Quantum bond vibrations in an acyclic C₉H₁₁⁻ skeleton

In a Su–Schrieffer–Heeger model without Coulomb terms, 10 π electrons in all, each of spin ½, move on 9 carbon atoms, bonded along 1–2–3–4–5–6–7, 4–8–9. The one-electron matrix h has −t on each of the 8 bonds, and each t is the coordinate of its own untruncated oscillator, with the potential (t − 1)²/κ and the quantum ω. In units of an unstrained bond's hopping, κ = 1 and ω = 0.05. Enclose the ground energy E, counted from the free oscillators' zero-point energy.

Bounds are rounded outwards (lower ones down, upper ones up), and both terms of a bond's energy are rounded so as to lower it. The tables' gaps come from the printed numbers.

At t = 1, det(x + h) = x(x² − 2)(x⁶ − 6x⁴ + 8x² − 2). The occupied Hückel levels are −2.053, −1.414, −1.209, −0.570, 0, which before rounding give −10.491. A Lewis structure that doubles 2–3, 4–5, 6–7, 8–9, at t = 2, gives E ≤ −4·3 = −12.

At any geometry the electrons' energy is at least −tr|X| + μ, with X = h − μ, and tr|X| ≤ tr(A + XA⁻¹X)/2 for every matrix A > 0. That is quadratic in the t's, so H lies above a set of softened harmonic oscillators. For μ = 0 and a diagonal A, each atom adds −A/2. A bond gains −ct², with c the mean of 1/A on its two atoms, and its ground energy is −c/(1 − κc) + (ω/2)(√(1 − κc) − 1).
A = 2.3, as in McClelland's bound, gives E ≥ −9·1.15 − 8(0.7693 + 0.0063) = −16.5548. Better, take A = 1.9 on the three atoms with one bond, 2.5 on the five atoms with two bonds and 2.8 on the one atom with three bonds:
three bonds of type 1–2: c = 44/95, 1 − κc = 51/95, energy −0.8628 − 0.0067
two bonds of type 2–2: c = 2/5, 1 − κc = 3/5, energy −0.6667 − 0.0057
three bonds of type 2–3: c = 53/140, 1 − κc = 87/140, energy −0.6092 − 0.0053
So E ≥ −(3·1.9 + 5·2.5 + 1·2.8)/2 − 3·0.8695 − 2·0.6724 − 3·0.6145 = −16.2968.

From above, relaxing the bonds to t = 1 + κp, with p the bond order, moves the levels to −3.24, −2.38, −2.14, −1.21, 0, at an elastic cost of 3.745. From the unrounded levels, that determinant gives E ≤ −14.182, and mixing in states with one phonon and one electron–hole pair gives E ≤ −14.199 (20 ms). The unrounded levels' HOMO–LUMO gap goes from 0.570 to 1.206. The tables give upper minus lower bound relative to the upper bound's gain over Hückel, here 3.708. The choice A = |X|, with μ at the Fermi level, makes the inequality exact at one geometry. At the relaxed one its diagonal is 1.71, 2.32, 1.94, 2.48, 1.94, 2.32, 1.71, 2.26, 1.85. The first two rows are worked above, and each later bound is a separate certificate with a full matrix A.
A | E ≥ | gap
a number | −16.5548 | 64%
by number of bonds | −16.2968 | 57%
|X| with every t ≈ 1.65 | no bound: the oscillators are unstable | undefined
|X| at the relaxed geometry | −14.279 | 2.2%
optimized (60 ms) | −14.275 | 2.0%

At the relaxed geometry the comparison potential touches the true one and is convex, so for classical nuclei that geometry is the global minimum (to 10⁻⁶ in energy). The optimized A leaves frequencies of 0.28, 0.34, 0.44, 0.49, 0.63, 0.73, 0.73, 0.77 times ω. Against the determinant it loses 0.093, 2.9% of that in the potential's minimum and 97.1% in zero-point energy, while the phonon admixture gains 0.017. Uncertified:
bonds | Hückel p | relaxed t | mean t in the lower bound
1–2, 6–7 | 0.81 | 1.86 | 1.85
2–3, 5–6 | 0.56 | 1.49 | 1.49
3–4, 4–5 | 0.59 | 1.63 | 1.62
4–8 | 0.42 | 1.31 | 1.32
8–9 | 0.90 | 1.95 | 1.94

one change | range of relaxed t | E ≥, relaxed A | E ≥, optimized A | E ≤ | gap
ω = 0.03 | as above | −14.241 | −14.239 | −14.192 | 1.3%
ω = 0.3 | as above | −14.760 | −14.689 | −14.272 | 11%
ω = 0.5 | as above | −15.146 | −14.988 | −14.321 | 17%
ω = 1 | as above | −16.108 | −15.667 | −14.419 | 32%
κ = 0.1 | 1.04 to 1.09 | −10.8672 | −10.8672 | −10.8576 | 2.6%
κ = 0.2 | 1.08 to 1.18 | −11.244 | −11.244 | −11.225 | 2.6%
κ = 0.3 | 1.11 to 1.28 | −11.621 | −11.620 | −11.593 | 2.5%
κ = 1.2 | 1.36 to 2.14 | unstable | −15.043 | −14.951 | 2.1%
κ = 1.5 | 1.41 to 2.44 | unstable | −16.212 | −16.086 | 2.3%